First hole band in a continuum model of twisted bilayer MoSe₂ at 1.5°

Take a moiré period of 12.6 nm and a mass of 0.6 mₑ, rounded so that a wave p = (h, j), in reciprocal vectors 60° apart, costs 21|p|² = 21(h² + hj + j²) meV. Summing over g = (1, 0), (−1, 1), (0, −1), and with illustrative couplings, one valley's holes see −42 Σ cos(g·r + 90°) in layer 1 and −42 Σ cos(g·r − 90°) in layer 2. Tunnelling out of layer 2 multiplies by −24 Σ exp(iq·r), over q = (−1/3, −1/3), (2/3, −1/3), (−1/3, 2/3). Bloch vector k has p = k + G + K in layer 1 and k + G − K in layer 2, with K = (1/3, 1/3). G is any reciprocal vector. With bands E₁(k) ≤ E₂(k) ≤ …, bound the first one's width W and the gap Δ = min E₂ − max E₁, and test whether the band is topological.

Bounds not marked as approximate are rounded outwards (lower ones down, upper ones up), scaled squared distances up and margins down. Percentages and bounds on W and Δ come from the printed numbers.

The potential is at least −109.2 and the tunnelling at most 72 in norm, so H ≥ 21|p|² − 181.2. Using that on the waves beyond a cutoff, in the Schur complement, gives a lower matrix to set against Ritz's. At Γ and ±K, combine each wave with its turns by 120°, which takes (1, 0) to (−1, 1), and by 240°, weighted by 1, ωᵐ and ω²ᵐ, with ω = exp(2πi/3). H conserves this rotation index m, and the waves with |p|² ≤ 1/3 give these small matrices:

k | m | layer: diagonal entry | size of coupling | lowest level ≤ | with more waves
Γ | 0 | 1: 7 − 42 cos 90° = 7; 2: 7 − 42 cos 90° = 7 | 48 | −41.000 | [−52.753, −52.752]
Γ | 1 | 1: 7 − 42 cos 210° ≈ 43.3731; 2: 7 − 42 cos 210° ≈ 43.3731 | 24 | 19.374 | [−41.737, −41.736]
Γ | 2 | 1: 7 − 42 cos 330° ≈ −29.373; 2: 7 − 42 cos 330° ≈ −29.373 | 24 | −53.373 | [−68.020, −68.019]
K | 0 | 1: 7 − 42 cos 90° = 7; 2: 0 | 24√3 | −38.216 | [−67.346, −67.345]
K | 1 | 1: 7 − 42 cos 330° ≈ −29.373 | – | −29.373 | [−66.919, −66.918]
K | 2 | 1: 7 − 42 cos 210° ≈ 43.3731 | – | 43.374 | [−40.320, −40.319]

Inversion with the layers swapped gives −K the levels of K, with the same m. In the whole zone |k| ≤ 1/√3, and one lower matrix serves for all levels below −64 if the omitted waves lie higher:

waves | omitted waves at least | upper − lower for E₁ and E₂ at the corners
24 | 21(√(13/3) − 1/√3)² − 181.2 ≈ −134 | no bound
42 | 21(√(19/3) − 1/√3)² − 181.2 ≈ −102 | no bound
72 | 21(√(31/3) − 1/√3)² − 181.2 ≈ −35 | up to about 1.3
108 | 21(√(49/3) − 1/√3)² − 181.2 ≈ 71 | up to about 0.010
180 | 21(√(76/3) − 1/√3)² − 181.2 ≈ 236 | up to about 2.3×10⁻⁵

The symmetry k → −k, the rotations and a mirror with complex conjugation leave 1/12 of the zone, a triangle with corners Γ = (0, 0), M = (1/2, 0) and K = (1/3, 1/3). Cut it into cells, and let μ ≤ E₁ be the lower matrix's least eigenvalue. For any point c, μ − 21|k − c|² is concave in k, so its least value at the corners bounds the whole cell. With rounded entries, four triangles give E₁ ≥ −68.283:

corners | μ there | c | 21 × squared distance to c | least difference
Γ, (1/4, 0), (1/12, 1/12) | −68.020, −67.871, −67.972 | (0.11, 0) | 0.255, 0.412, 0.115 | −68.283
(1/12, 1/12), (1/4, 0), (1/6, 1/6) | −67.972, −67.871, −67.816 | (0.15, 0.07) | 0.079, 0.166, 0.236 | −68.052
(1/6, 1/6), M, K | −67.816, −67.579, −67.346 | (0.31, 0.14) | 0.367, 0.612, 0.892 | −68.238
(1/4, 0), M, (1/6, 1/6) | −67.871, −67.579, −67.816 | (0.31, 0.07) | 0.267, 0.582, 0.337 | −68.161

From above, freeze each cell's lowest state at its centre. Its energy is convex in k, so the corners prove E₁ ≤ −66.715, as the two worst cells each keep the better bound that the same test gave on a larger cell, from which they were cut:

corners | frozen state's energy there | bound kept from a larger cell
Γ, (1/4, 0), (1/6, 1/6) | −67.462, −67.699, −67.519 | –
(1/6, 1/6), (1/3, 1/12), K | −67.495, −67.501, −66.642 | −66.715 on (1/6, 1/6), M, K
(1/4, 0), M, (1/6, 1/6) | −67.694, −66.879, −67.505 | –
(1/3, 1/12), M, K | −67.455, −67.273, −66.709 | −66.715 on (1/6, 1/6), M, K

E₂ is bounded from below like E₁, after adding to the lower matrix a large multiple of the projector on the centre's lowest state, which has rank one. Conversely, E₁ ≤ −68.01933 at Γ, E₁ ≥ −67.34512 at K and E₂ ≤ −66.91885 at K, so Δ ≤ 0.42627 and W ≥ 0.67421. The slack is the distance to that, as a share of it. Now bisect the worst cell repeatedly, each half keeping its parent's bound if that is better. Here the corner values and distances aren't rounded.

triangles, at most | min E₁ ≥ | max E₁ ≤ | min E₂ ≥ | W ≤ | slack | time
4 | −68.278 | −66.715 | −67.321 | 1.563 | 132% | 0.7 s
16 | −68.026 | −67.310 | −66.937 | 0.716 | 6.2% | 2.8 s
64 | −68.01934 | −67.34510 | −66.91887 | 0.67424 | 0.0044% | 12 s

So 0.67421 ≤ W ≤ 0.67424 and 0.42623 ≤ Δ ≤ 0.42627 meV. The band is isolated, with Δ/W ≥ 0.63, and has m = 2, 0 and 0 at Γ, K and −K. Up to sign, their sum is the Chern number modulo 3, so it isn't zero.

As the bias (half of which is added to layer 1, and half taken from the last layer) varies from its 0 meV, these are the lowest state's m and the least margin by which it lies below the next:

bias | Γ | K | −K
0 | 2, by 2.2 | 0, by 0.42 | 0, by 0.42
5 | 2, by 5.2 | 0, by 5.0 | 1, by 4.1
15 | 2, by 14 | 0, by 14 | 1, by 13
40 | 2, by 28 | 0, by 32 | 1, by 27
80 | 2, by 34 | 0, by 36 | 1, by 33

So bands 1 and 2 touch at −K between 0 and 5.